Delsarte–Yudin and Cohn–Woo three-point bounds for 15 particles on the sphere S¹² with the long-range repulsion −r

N = 15 classical particles lie on the unit sphere in ℝ¹³, and r is the chord between two. The energy E sums −r over all 105 pairs, and E₀ is its minimum.

Bounds are rounded outwards (lower ones down, upper ones up). The percentages that pairs and triples leave or close come from the printed bounds.

With t = x·y = 1 − r²/2, a pair has f(t) = −(2 − 2t)^(1/2). The zonal polynomials of S¹² are P₁ = t, P₂ = (13t² − 1)/12, P₃ = (5t³ − t)/4, P₄ = (85t⁴ − 30t² + 1)/56, … By the addition theorem, each structure factor S_k = 1 + (2/15) Σ_pairs P_k(t) is a sum of squares. For h = Σ c_k P_k,
E = 112.5 c₀ − 7.5 h(1) + Σ_pairs (f − h) + 7.5 Σ_(k≥1) c_k S_k,
so E₀ ≥ 112.5 c₀ − 7.5 h(1) if h ≤ f and c₁, c₂, … ≥ 0.

Where should h touch f? The uniform moments are ⟨t^j⟩ = 0, 1/13, 0, … If S₁ to S_m vanished, a particle's 14 partners would have Σ t^j = 15⟨t^j⟩ − 1 = −1, 2/13, −1, … up to j = m. Rule m, the Gauss or Radau quadrature for these sums, puts w partners at each root t of a polynomial. As f's derivatives are nonnegative, its Hermite interpolant there is an h ≤ f. Each has c_k ≥ 0, and proves E₀ ≥ 7.5 Σ w f. The last column is the rule's own 1 + Σ w P_(m+1)(t), which no real configuration can make negative. All entries are calculated from the unrounded t and w.
m | polynomial | t (w) | f(t) | lower bound | S_(m+1)
1 | 14t + 1 | −1/14 (14) | −1.464 | −153.7043 | −0.089
2 | (t + 1)(169t + 11) | −1 (0.09), −0.065 (13.91) | −2.000, −1.460 | −153.6337 | 1.1
At m = 3, 13t² + 156t + 11 has a root outside (−1, 1). Rule 2 has S₄ = 1.3, S₅ = 0.83, S₆ = 1.0, S₇ = 0.94, S₈ = 1.1, and nothing negative up to k = 14, so by duality those degrees add nothing.

For an explicit h of degree 2, round the nodes to −1, −0.05, −0.05 (doubled where h is tangent). Calculated unrounded and shown to 6 decimals, f's divided differences are
order 0: −2, −1.449138, −1.449138
order 1: 0.579855, 0.690066
order 2: 0.116011
h = −2 + 0.579855(t + 1) + 0.116011(t + 1)(t + 0.05)
= −1.414344 + 0.701667t + 0.116011t²
= −1.40542 + 0.701667 P₁ + 0.107087 P₂.
Here f − h = (t + 1)(t + 0.05)² f⁽³⁾(ξ)/6 ≥ 0, h(1) = −0.59667 and E₀ ≥ −153.635.

Could real particles follow rule 2? Call its shells A, B. The polynomials ℓ_a = Σ ℓ_ak P_k that are 1 on shell a and 0 on the others are −0.0696 − 1.0696 P₁, 1.0696 + 1.0696 P₁. Sums of their products would be uniform averages, so a pair in shell c, at t, would carry 15 Σ ℓ_ak ℓ_bk P_k(t)/n_k − ℓ_a(1)δ_bc − ℓ_b(1)δ_ac triangles with the other sides a and b, where n_k = 1, 13 counts harmonics. The table uses the unrounded t and ℓ.
ab on c | Gram determinant | count
AA on A | −4 | 1.031
AB on A | −1.134 | −1.936
BB on A | −0.017 | 15.841
AA on B | −1.134 | −0.013
AB on B | −0.017 | 0.108
BB on B | 0.987 | 12.797
The count is negative for AB on A and AA on B. The count is positive, although a negative determinant forbids the triangle, for AA on A, BB on A and AB on B.

For three distinct particles x, y, z let u = x·y, v = x·z, p = y·z − uv and q = (1 − u²)(1 − v²). The zonal polynomials of the azimuths about x become Q₀ = 1, Q₁ = p, Q₂ = (12p² − q)/11, Q₃ = (14p³ − 3pq)/11, Q₄ = (224p⁴ − 84p²q + 3q²)/143, Q₅ = (288p⁵ − 160p³q + 15pq²)/143, … Averaged over triples, M_k[i, j] = 13⟨u^i v^j Q_k⟩ + ⟨u^(i+j) (1 − u²)^k⟩ is positive semidefinite, by the same addition theorem, and the Gram determinant requires q ≥ p². A semidefinite program adds this up to total degree D, and interval arithmetic verifies its bound.
D | moments | nearest shells t (w) with w > 0.06, uncertified | lower bound | seconds
4 | 10 | −1 (0.1), −0.07 (13.7), 0.09 (0.2) | −153.6270 | 0.09
6 | 22 | −0.78 (0.2), −0.07 (12.3), 0 (1.6) | −153.6209 | 0.3
8 | 40 | −0.13 (4.9), −0.07 (4.5), −0.0002 (4.5) | −153.61360 | 0.6
10 | 66 | −0.12 (6.6), −0.02 (7.3), 0.11 (0.1) | −153.61327 | 0.5
12 | 101 | −0.12 (6.9), −0.02 (6.9), 0.12 (0.1) | −153.61287 | 1.3
14 | 146 | −0.12 (6.8), −0.02 (6.9), 0.11 (0.2) | −153.61278 | 6.8

The best of 1000 numerical descents has, numerically, 2 kinds of site (8 + 7). Its pairs lie at t = −1/6 (×21), −1/7 (×28), 0 (×56), where f = −1.528, −1.512, −1.414. Its verified energy gives −153.61278 ≤ E₀ ≤ −153.60601. Random positions average −146.957, so the correlation energy (the amount that the upper bound saves) is 6.649. Pairs alone leave 0.42% of the correlation energy. Triples close 24.2% of that at D = 4, 46.2% at D = 6, 72.6% at D = 8, 73.8% at D = 10, 75.2% at D = 12 and 75.6% at D = 14, leaving 0.10%.

At D = 6 the gain over pairs (uncertified) falls to 9% without M₁ and 16% without M₂. It stays above 95% without any one of q ≥ p², M₀ and M₃. At D = 14, S₁ to S₄ are 0, 0.0082, 1.2, 1.3 in the relaxed optimum (where 0 means under 10⁻⁴) and 0, 0.00013, 1.2, 1.2 in the trial. On the trial, the certificate's slack comes from M₂ (91%), penalized triangles (9%) and smaller terms (under 1%). No pair's slack can exceed the gap, so interval bounds on it show that a ground state has every r ≥ 0.32.